Is the CCSD density matrix that of any state? Vinylallene (C₅H₆) with C5–H5 and C5–H6 at 1.6 Å, (8e, 8o)

The model geometry is Cs, with these bond lengths in Å: C1–C2 1.33; C2–C3 1.45; C3–C4 1.31; C4–C5 1.29; C1–H1 1.08; C1–H2 1.08; C2–H3 1.08; C3–H4 1.08; C5–H5, C5–H6 1.08. Angles: C3–C4–C5 180°, C4–C3–C2 123°, C1–C2–C3 123°, H4–C3–C2 117°, H3–C2–C3 116°, H1–C1–C2 122°, H2–C1–C2 122°, H5–C5–C4 122°. Dihedrals: H5–C5–C3–C2 −90°, C4–C3–C2–C1 180°, H4–C3–C2–C1 0°, H3–C2–C3–C4 0°, H1–C1–C2–C3 0°, H2–C1–C2–C3 180°. From there C5–H5 and C5–H6 are set to 1.6 Å, the pieces moving rigidly. H is the Coulomb Hamiltonian of 8 electrons in the 8 natural orbitals of a ¹A′ CASSCF/6-31G solution, with 14 inner orbitals (12 a′, 2 a″) kept full. This finite model is defined by its integrals in double precision, and its lower bounds say nothing about the continuum.

Orbitals (Cs labels; main atomic weights):
1 (a′): σ(C4–C5); C4 2p 34%, C5 2s 28%, C5 2p 19%
2 (a′): σ(C5–H5, C5–H6); H5/H6 1s 40%, C5 2p 32%
3 (a′): π(C4–C5); C5 2p 52%, C4 2p 46%
4 (a″): σ(C5–H5, C5–H6); H5/H6 1s 53%, C5 2p 44%
5 (a′): σ*(C5–H5, C5–H6); H5/H6 1s 59%, C5 2s 24%
6 (a′): π*(C4–C5); C4 2p 49%, C5 2p 47%
7 (a″): σ*(C5–H5, C5–H6); C5 2p 49%, H5/H6 1s 46%
8 (a′): σ*(C4–C5); C4 2s 35%, C5 2p 29%, C5 2s 18%

The determinant Φ with occupations |22220000⟩ lies at −192.5073 hartree. E is H's lowest singlet eigenvalue, in millihartree (mEh) from there, and −E will be called the correlation energy. Which positivity conditions do the CCSD moments break, and does that take the CCSD energy below E?

Energy bounds are rounded outwards (lower ones down, upper ones up), and the Hartree–Fock, MP2, CCSD and CCSD(T) energies towards E. The bounds' gaps, and the percentages that follow, come from the printed numbers.

⟨H⟩ is linear in the one- and two-electron density matrices (the moments), so its minimum under conditions that every state obeys is a lower bound, here certified in interval arithmetic. The minimizing moments are called the optimum. With annihilators a, occupations n = a†a and their total N, ⟨B†B⟩ ≥ 0 for any linear combination B of monomials aa (D), a†a† (Q) or a†a (G). For aaa (T1) or a†aa (T2), the three-electron terms cancel in ⟨B†B + BB†⟩ ≥ 0. The moments are spin-invariant, and obey the sum rules ⟨X(N − 8)⟩ = ⟨XS_z⟩ = 0 for X = 1 or a†a.

Full CI (924 ¹A′ functions) gives a state Ψ with the leading weights |22220000⟩ 0.876, |21211010⟩ 0.030, |22020200⟩ 0.026, |20222000⟩ 0.014, |22202000⟩ 0.012, |22200020⟩ 0.012. Ψ proves E ≤ −139.196 and is numerically exact, so a lower bound's gap to that is its own slack. MP2, CCSD (iterated from the CISD amplitudes) and CCSD(T) are floating-point values for the same H, on the restricted Hartree–Fock solution that Φ relaxes to. Its HOMO–LUMO gap is 0.59 hartree. In mEh from Φ, it lies at −0.285, MP2 at −100.881, CCSD at −137.574 and CCSD(T) at −138.576.

The CCSD moments are symmetrized matrix elements between its left (Λ) and right states. They obey the sum rules and give its energy, but since the two states differ, squares need not be positive. Like the optima, they are uncertified. In this selection, n with no arrow counts both spins, and S is an orbital's spin.
rounded mean of | Ψ | CCSD | DQG+T1+T2 | DQG
n₁ | 1.983 | 1.984 | 1.983 | 1.975
n₂ | 1.923 | 1.925 | 1.922 | 1.912
n₃ | 1.922 | 1.923 | 1.921 | 1.905
n₄ | 1.910 | 1.914 | 1.909 | 1.905
n₅ | 0.099 | 0.095 | 0.100 | 0.110
n₆ | 0.078 | 0.077 | 0.079 | 0.090
n₇ | 0.068 | 0.066 | 0.069 | 0.078
n₈ | 0.017 | 0.016 | 0.018 | 0.024
a†₆↑a†₆↓a₃↓a₃↑ | −0.165 | −0.165 | −0.165 | −0.172
a†₅↑a†₅↓a₂↓a₂↑ | −0.120 | −0.119 | −0.121 | −0.119
a†₇↑a†₇↓a₄↓a₄↑ | −0.112 | −0.111 | −0.113 | −0.122
S₅·S₇ | −0.023 | −0.023 | −0.023 | −0.026
S₂·S₄ | −0.023 | −0.023 | −0.023 | −0.024

An eigenvalue is the least value of a condition's mean square over B with coefficients of norm 1. For the CCSD moments:
condition | eigenvalue | its operator B
D | −0.00029 | 0.89 a₇↓a₇↑ − 0.43 a₆↓a₆↑ + 0.10 a₄↓a₄↑ + …
Q | −0.00036 | 0.80 a†₂↑a†₂↓ − 0.57 a†₃↑a†₃↓ + 0.10 a†₅↑a†₅↓ + …
G | −0.00035 | 0.53 a†₃↑a₆↑ − 0.53 a†₃↓a₆↓ − 0.32 a†₂↑a₅↑ + 0.32 a†₂↓a₅↓ + 0.31 a†₄↑a₇↑ + …
T1 | above −10⁻⁵ | –
T2 | −0.00039 | 0.40 n₅↓a₅↑ + 0.38 n₇↓a₅↑ − 0.26 a†₄↑a₇↑a₂↑ − 0.25 a†₄↓a₇↑a₂↓ − 0.22 a†₇↓a₇↑a₅↓ + …

CCSD violates D, for example on orbitals 3 [π(C4–C5)], 4 [σ(C5–H5, C5–H6)], 6 [π*(C4–C5)] and 7 [σ*(C5–H5, C5–H6)]. Take B₁ = a₄↓a₃↑, B₂ = a₄↑a₃↓ and B₃ = a₇↓a₆↑.
rounded mean of | Ψ | CCSD
B₁†B₁ = n₃↑n₄↓ | 0.91955 | 0.92018
B₂†B₂ = n₃↓n₄↑ | 0.91955 | 0.92018
B₃†B₃ = n₆↑n₇↓ | 0.00284 | 0.00159
B₁†B₂ = a†₃↑a†₄↓a₄↑a₃↓ | −0.00147 | −0.00159
B₁†B₃ = a†₃↑a†₄↓a₇↓a₆↑ | 0.02798 | 0.02793
B₂†B₃ = a†₃↓a†₄↑a₇↓a₆↑ | −0.02691 | −0.02809
For B = B₁ − B₂ − 29B₃, the last column gives ⟨B†B⟩ = 0.92018 + 0.92018 + 841×0.00159 + 2×0.00159 − 58×0.02793 − 58×0.02809 = −0.06843, against 1.04686 in Ψ.

CCSD violates Q, for example on orbitals 3 [π(C4–C5)], 4 [σ(C5–H5, C5–H6)], 6 [π*(C4–C5)] and 7 [σ*(C5–H5, C5–H6)]. Take B₁ = a†₆↑a†₇↓, B₂ = a†₆↓a†₇↑ and B₃ = a†₃↑a†₄↓.
rounded mean of | Ψ | CCSD
B₁†B₁ = (1−n₆↑)(1−n₇↓) = 1 − n₆↑ − n₇↓ + n₆↑n₇↓ | 0.93015 | 0.93037
B₂†B₂ = (1−n₆↓)(1−n₇↑) = 1 − n₆↓ − n₇↑ + n₆↓n₇↑ | 0.93015 | 0.93037
B₃†B₃ = (1−n₃↑)(1−n₄↓) = 1 − n₃↑ − n₄↓ + n₃↑n₄↓ | 0.00319 | 0.00159
B₁†B₂ = a₇↓a₆↑a†₆↓a†₇↑ = a†₆↓a†₇↑a₇↓a₆↑ | −0.00147 | −0.00159
B₁†B₃ = a₇↓a₆↑a†₃↑a†₄↓ = a†₃↑a†₄↓a₇↓a₆↑ | 0.02798 | 0.02793
B₂†B₃ = a₇↑a₆↓a†₃↑a†₄↓ = a†₃↑a†₄↓a₇↑a₆↓ | −0.02691 | −0.02809
For B = B₁ − B₂ − 29B₃, the last column gives ⟨B†B⟩ = 0.93037 + 0.93037 + 841×0.00159 + 2×0.00159 − 58×0.02793 − 58×0.02809 = −0.04805, against 1.36241 in Ψ.

CCSD violates G, for example on orbitals 2, 4 [σ(C5–H5, C5–H6)] and 5, 7 [σ*(C5–H5, C5–H6)]. Take B₁ = a†₇↑a₂↓, B₂ = a†₅↑a₄↓ and B₃ = a†₂↑a₇↓.
rounded mean of | Ψ | CCSD
B₁†B₁ = n₂↓(1−n₇↑) = n₂↓ − n₂↓n₇↑ | 0.93993 | 0.94067
B₂†B₂ = n₄↓(1−n₅↑) = n₄↓ − n₄↓n₅↑ | 0.92938 | 0.93089
B₃†B₃ = (1−n₂↑)n₇↓ = n₇↓ − n₂↑n₇↓ | 0.01220 | 0.01079
B₁†B₂ = a†₂↓a₇↑a†₅↑a₄↓ = −a†₂↓a†₅↑a₇↑a₄↓ | −0.01433 | −0.01450
B₁†B₃ = a†₂↓a₇↑a†₂↑a₇↓ = −a†₂↑a†₂↓a₇↓a₇↑ | 0.04149 | 0.04293
B₂†B₃ = a†₄↓a₅↑a†₂↑a₇↓ = −a†₂↑a†₄↓a₇↓a₅↑ | −0.09385 | −0.09226
For B = B₁ − 2B₂ − 20B₃, the last column gives ⟨B†B⟩ = 0.94067 + 4×0.93089 + 400×0.01079 + 4×0.01450 − 40×0.04293 − 80×0.09226 = −0.05977, against 0.42717 in Ψ.

The lower bounds L are:
conditions | L | gap over −E | seconds
DQ | −671.129 | 382% | 0.3
DQG | −161.544 | 16% | 0.5
DQG+T1 | −145.683 | 4.7% | 1
DQG+T1+T2 | −139.999 | 0.58% | 6.9
Each comes with an identity ⟨H⟩ − L = a sum of squares, which holds for any moments that obey the sum rules. Split by condition, the certificates found give, in mEh:
certificate | moments | D | Q | G | T1 | T2 | rounding | ⟨H⟩ − L
DQ | Ψ | 240.370 | 291.562 | – | – | – | 0.001 | 531.933
DQ | CCSD | 240.867 | 292.688 | – | – | – | 0.000 | 533.555
DQG | Ψ | 3.219 | 3.489 | 15.639 | – | – | 0.001 | 22.348
DQG | CCSD | 3.083 | 3.367 | 17.520 | – | – | 0.000 | 23.970
DQG+T1 | Ψ | 0.191 | 0.267 | 2.268 | 3.759 | – | 0.002 | 6.487
DQG+T1 | CCSD | 0.089 | 0.195 | 3.861 | 3.964 | – | 0.000 | 8.109
DQG+T1+T2 | Ψ | 0.018 | 0.043 | 0.262 | 0.000 | 0.479 | 0.001 | 0.803
DQG+T1+T2 | CCSD | 0.034 | 0.024 | 0.974 | 0.000 | 1.394 | −0.001 | 2.425

CCSD is at least 1.622 mEh above E (about 1.2% of −E), although no state has its moments. CCSD(T) is at least 0.620 mEh above E (about 0.45% of −E). MP2 is at least 38.315 mEh above E (about 28% of −E).